Blume–Emery–Griffiths model on the square lattice, with J₁, J₂, K₁ and D

The infinite square lattice consists of the integer points (x, y), with metric R² = x² + y². Each site has a spin S = 0 or ±1, and H = Σ J SᵢSⱼ + Σ K Sᵢ²Sⱼ² + Σ D Sᵢ², counting each pair once, with couplings labelled by symmetry class.

class | R² | example | pairs per site
1 | 1 | (0,0) to (1,0) | 2
2 | 2 | (0,0) to (1,1) | 2

Bound the ground-state energy per site, E₀, for (J₁, J₂, K₁, D) = (−4, 1, 4, 1), (−3, 1, −1, 5), (−4, 1, 3, 5), (3, −1, 1, 2) and (4, 3, −2, 1).

With spatial averages Q = ⟨S²⟩, C = ⟨SᵢSⱼ⟩ and X = ⟨Sᵢ²Sⱼ²⟩, the energy per site is E = 2J₁C₁ + 2J₂C₂ + 2K₁X₁ + DQ. An inequality that holds in every state of a small cluster can be averaged over all the cluster's symmetry images. That makes it a linear constraint on these moments in any configuration, periodic or not. Below, a, b, c, … are the values on a cluster's sites, in order, and brackets give the classes of their pairs. Each step adds a constraint that the last optimum violates, and minimizes E again. The steps were picked from a wider search, with the final certificate known.

For (−4, 1, 4, 1), E = Q − 8C₁ + 2C₂ + 8X₁. Term by term, E ≥ −10 at the moments (Q, C₁, C₂, X₁) = (0, 1, −1, 0).
On the pair a (0,0), b (1,0) [in class 1], the integer N = a−b has ⟨N⟩ = 0 and ⟨N²⟩ = 2Q − 2C₁, so N(N−1) ≥ 0 gives L₁ = Q − C₁ ≥ 0. It was −1 at the last optimum; now linear programming gives E ≥ −9 at (1, 1, −1, 0).
On the sites of L₁, −ab + a²b² ≥ 0 in all 3² states, so L₂ = −C₁ + X₁ ≥ 0. It was −1; now E ≥ −2 at (0, 0, −1, 0).
On (0,0), (1,1) [in class 2], a² + b² + 2ab ≥ 0 in all 3² states, so L₃ = Q + C₂ ≥ 0. It was −1; now E ≥ −1 at (1, 1, −1, 1).
On the right triangle a (0,0), b (1,0), c (0,1) [ab, ac in class 1; bc in 2], (2a−b−c)(2a−b−c−1) ≥ 0 gives L₄ = 3Q − 4C₁ + C₂ ≥ 0. It was −2, but (1, 1/2, −1, 1/2) still reaches −1.
On the sites of L₁, −a² − b² + a²b² ≥ −1 in all 3² states, so L₅ = 1 − 2Q + X₁ ≥ 0. It was −1/2; now E ≥ −2/3 at (2/3, 1/3, −2/3, 1/3).
On the sites of L₄, b² + c² − ab − ac + 2bc ≥ 0 in all 3³ states, so L₆ = Q − C₁ + C₂ ≥ 0. It was −1/3; now E ≥ −1/2 at (1/2, 0, −1/2, 0).
The certificate is E + 1/2 = 6L₂ + (1/2)L₅ + 2L₆ + (3/2)X₁, in which no term is negative. From above, a search of periodic cells suggests S = −1 at (0,0); S = +1 at (1,1); otherwise S = 0, with periods (2,0), (0,2) (4-site 2×2 cell). Per cell SᵢSⱼ sums to 0 over 8 and −4 over 8 pairs, which matches the optimum, so E₀ = −1/2.
Relative to the ordering energy (a uniformly random configuration’s energy minus this one’s), 38/9 + 1/2 = 85/18, the gap went 201%, 180%, 32%, 11%, 11%, 3.5%, 0, and dropping one constraint reopens it to 42% (L₂), 11% (L₅) or 3.5% (L₆). For general couplings the multipliers are −2J₁ − 2J₂ on L₂, (2J₂ − D)/2 on L₅, 2J₂ on L₆ and (4J₁ + 2J₂ + 4K₁ + D)/2 on X₁. Varying K₁ alone, the proof holds for K₁ ≥ 13/4.

For (−3, 1, −1, 5), E = 5Q − 6C₁ + 2C₂ − 2X₁. With L₁ to L₆, E ≥ −2 at (0, 0, 0, 1).
On the sites of L₁, a² + b² − 2a²b² ≥ 0 in all 3² states, so L₇ = Q − X₁ ≥ 0. It was −1; now E ≥ −5/3 at (1, 2/3, −1/3, 1).
On the sites of L₄, 2a² + b² + c² − 2ab − 2ac + 2bc − a²b² − a²c² ≥ 0 in all 3³ states, so L₈ = 2Q − 2C₁ + C₂ − X₁ ≥ 0. It was −2/3; now E ≥ −1 at (1, 1, 1, 1).
The certificate is E + 1 = L₁ + 2L₈ + (1 − C₁). Take S = +1 everywhere. Per cell SᵢSⱼ sums to 2 over 2 and 2 over 2 pairs, which matches the optimum, so E₀ = −1.
Relative to the ordering energy, 22/9 + 1 = 31/9, the gap went 29%, 19%, 0, and dropping one constraint reopens it to 19% (L₈). Dropping just L₁ costs nothing. For general couplings the multipliers are D − 4J₂ on L₁, 2J₂ + 2K₁ on L₂, 2J₂ on L₈ and −2J₁ − 2J₂ − 2K₁ − D on (1 − C₁). Varying D alone, the proof holds for 4 ≤ D ≤ 6. Above 6 the structure is beaten by S = 0 everywhere, with moments (0, 0, 0, 0).

For (−4, 1, 3, 5), E = 5Q − 8C₁ + 2C₂ + 6X₁. With L₁ to L₈, E ≥ 0 at (0, 0, 0, 0).
The certificate is E = 3L₁ + 3L₂ + 2L₆ + 3X₁. Take S = 0 everywhere. Per cell SᵢSⱼ sums to 0 over 2 and 0 over 2 pairs, which matches the optimum, so E₀ = 0.
Relative to the ordering energy, 6, dropping one constraint reopens the gap to 8.3% (L₂). Dropping just L₁ or L₆ costs nothing. As Q = L₁ − L₂ + X₁, and Q ≥ 0 always, any configuration within ε of E₀ has 0 ≤ Q ≤ (1/3)ε.

For (3, −1, 1, 2), E = 2Q + 6C₁ − 2C₂ + 2X₁. With L₁ to L₈, E ≥ −8 at (0, −1, 1, 0).
On the sites of L₃, (b−a)(b−a−1) ≥ 0 gives L₉ = Q − C₂ ≥ 0. It was −1; now E ≥ −6 at (0, −1, 0, 0).
On the sites of L₁, ab + a²b² ≥ 0 in all 3² states, so L₁₀ = C₁ + X₁ ≥ 0. It was −1; now E ≥ −4 at (1, −1, 1, 1).
The certificate is E + 4 = 2L₉ + 2L₁₀ + 4(1 + C₁). Take S = −1 where x + y ≡ 0 mod 2; otherwise S = +1 (2-site √2×√2 cell). Per cell SᵢSⱼ sums to −4 over 4 and 4 over 4 pairs, which matches the optimum, so E₀ = −4.
Relative to the ordering energy, 20/9 + 4 = 56/9, the gap went 64%, 32%, 0, and dropping one constraint reopens it to 32% (L₁₀). Dropping just L₉ costs nothing. The simpler choice of S = 0 everywhere has moments (0, 0, 0, 0), so the certificate's nonzero term is 1 + C₁ = 1, and it lies 4·1 = 4 above the lower bound.

For (4, 3, −2, 1), E = Q + 8C₁ + 6C₂ − 4X₁. With L₁ to L₁₀, E ≥ −17 at (1, −1, −1, 1).
On the sites of L₄, 2a² + b² + c² + 2ab + 2ac + 2bc − a²b² − a²c² ≥ 0 in all 3³ states, so L₁₁ = 2Q + 2C₁ + C₂ − X₁ ≥ 0. It was −2; now E ≥ −9 at (1, 0, −1, 1).
The certificate is E + 9 = 4L₁₁ + 7(1 − Q) + 2(1 + C₂). Take S = −1 where y ≡ 0 mod 2; otherwise S = +1 (2-site cell). Per cell SᵢSⱼ sums to 0 over 4 and −4 over 4 pairs, which matches the optimum, so E₀ = −9.
Relative to the ordering energy, −10/9 + 9 = 71/9, the gap went 101%, 0, and dropping one constraint reopens it to 101% (L₁₁). The simpler choice of S = 0 everywhere has moments (0, 0, 0, 0), so the certificate's nonzero terms are 1 − Q = 1 and 1 + C₂ = 1, and it lies 7·1 + 2·1 = 9 above the lower bound.

The searches whose results were kept took 0.3 s.